Lower bounds from smaller clusters, for charges (−1, +3, −1, −1) of masses (3, 1, 1, 1) in a plane

Four point charges move in a continuous plane, with H = Σ pᵢ²/2mᵢ + Σᵢ<ⱼ qᵢqⱼ/rᵢⱼ and ħ = 1. Particles 1 to 4 have charges −1, +3, −1, −1 and masses 3, 1, 1, 1. E is the bottom of the spectrum, at zero total momentum, with identical particles symmetric in space. Labels such as 12 name groups of particles. Bound E by splitting H.

Bounds are rounded outwards (lower ones down, upper ones up). Gaps, and percentages of them, come from the printed numbers.

If H is split into pieces, E is at least the sum of their ground energies. An attraction −g/r with kinetic energy νk²/2, where the momentum k is conjugate to the separation, has the ground energy −2g²/ν. An isolated pair has ν = 1/mᵢ + 1/mⱼ:
attracting pairs | g | ν | energy alone
12 | 3 | 4/3 | −13.5
23, 24 | 3 | 2 | −9

Drop the repulsions (13, 14, 34) and divide each particle's kinetic energy equally among its attractions. Rounded down, the pairs get ν₁₂ = 2/3; ν₂₃ = ν₂₄ = 4/3, so E ≥ −2[9/(2/3) + 2 × 9/(4/3)] = −54.000. Better, particle 2 gives 0.78 to 12, 0.11 to 23 and 0.11 to 24. Then ν₁₂ = 1.113; ν₂₃ = ν₂₄ = 1.11, and E ≥ −2[9/1.113 + 2 × 9/1.11] ≥ −48.605.

At zero total momentum p₁ can be eliminated, and any combination Σcₙpₙ with cⱼ − cᵢ = 1 (and c₁ = 0) is conjugate to the separation of i and j. A semidefinite program picks
k₁₂ = p₂ + 0.54p₃ + 0.54p₄, ν₁₂ = 1.157
k₂₃ = −0.23p₂ + 0.77p₃, ν₂₃ = 1.657
k₂₄ = −0.23p₂ + 0.77p₄, ν₂₄ = 1.657
To three decimals, Σνk² is 1.332p₂² + 1.32p₃² + 1.32p₄² + 0.663p₂·p₃ + 0.663p₂·p₄ + 0.675p₃·p₄, and twice the kinetic energy is 1.333p₂² + 1.333p₃² + 1.333p₄² + 0.667p₂·p₃ + 0.667p₂·p₄ + 0.667p₃·p₄. Unrounded, the latter minus the former is positive semidefinite. So E ≥ −2[9/1.157 + 2 × 9/1.657] ≥ −37.284.

A triple can also keep part of a repulsion. Each takes a positive part of the kinetic form, which fixes its three ν (rounded here, with their shares of the isolated values; the rest of each is spent in triples that lack that pair). Its energy is at least inf (hφ)/φ for its Hamiltonian h and any φ > 0 (Barta). Here log φ is a polynomial of 255 terms in compactified distances, and Bernstein expansions verify the infimum. With optimized shares:
123 (and likewise 124): potential −1.5/r₁₂ − 1.71/r₂₃ + 1/r₁₃, with ν₁₂ = 0.6517 (49%), ν₂₃ = 1.0874 (54%), ν₁₃ = 0.5122 (38%). Its pair 12 alone would have −6.905, and the triple is above −9.0868.
234: potential −1.29/r₂₃ − 1.29/r₂₄ + 1/r₃₄, with ν₂₃ = 0.8170 (41%), ν₂₄ = 0.8170 (41%), ν₃₄ = 0.6808 (34%). Its pair 23 alone would have −4.074, and the triple is above −5.2617.
So E ≥ −2 × 9.0868 − 5.2617 ≥ −23.436.

From above, 200 correlated Gaussians give E ≤ −22.553, in ball arithmetic. Relative to that energy:
pieces | E ≥ | gap | seconds
pairs, equal shares | −54.000 | 139% | –
pairs, tuned shares | −48.605 | 116% | –
pairs, mixed momenta | −37.284 | 65% | 0.03
triples | −23.436 | 3.9% | 79
Thus −23.436 ≤ E ≤ −22.553, from the row for triples. Triples close 94% of the gap that pairs leave.

The rest is uncertified. The triples' own trial energies add up to −23.219, so up to about 25% of their gap comes from bounding them, and the rest from the splitting. With the repulsions dropped, the best triples would give about −36.2. In the Gaussian state the repulsion is 7.42 (13, 14) and 2.69 (34), or 69% of the pairs' gap of 14.731. Each triple's mean in that state exceeds its bound. The last column is the loss, relative to |E|, of the best splitting without that triple and its copies.
triple | mean | excess, over all copies | loss without it
123 (×2) | −8.7899 | 0.5938 | 41%
234 | −4.9741 | 0.2876 | 13%

The relaxations' optimal ⟨1/r⟩, beside the Gaussian state's:
pairs | coupling | pairs' optimum | triples' optimum | Gaussians
12 | −3 | 10.4 | 8.7 | 8.70
13, 14 | +1 | dropped | 3.5 | 3.71
23, 24 | −3 | 7.24 | 5.0 | 4.86
34 | +1 | dropped | 2.4 | 2.69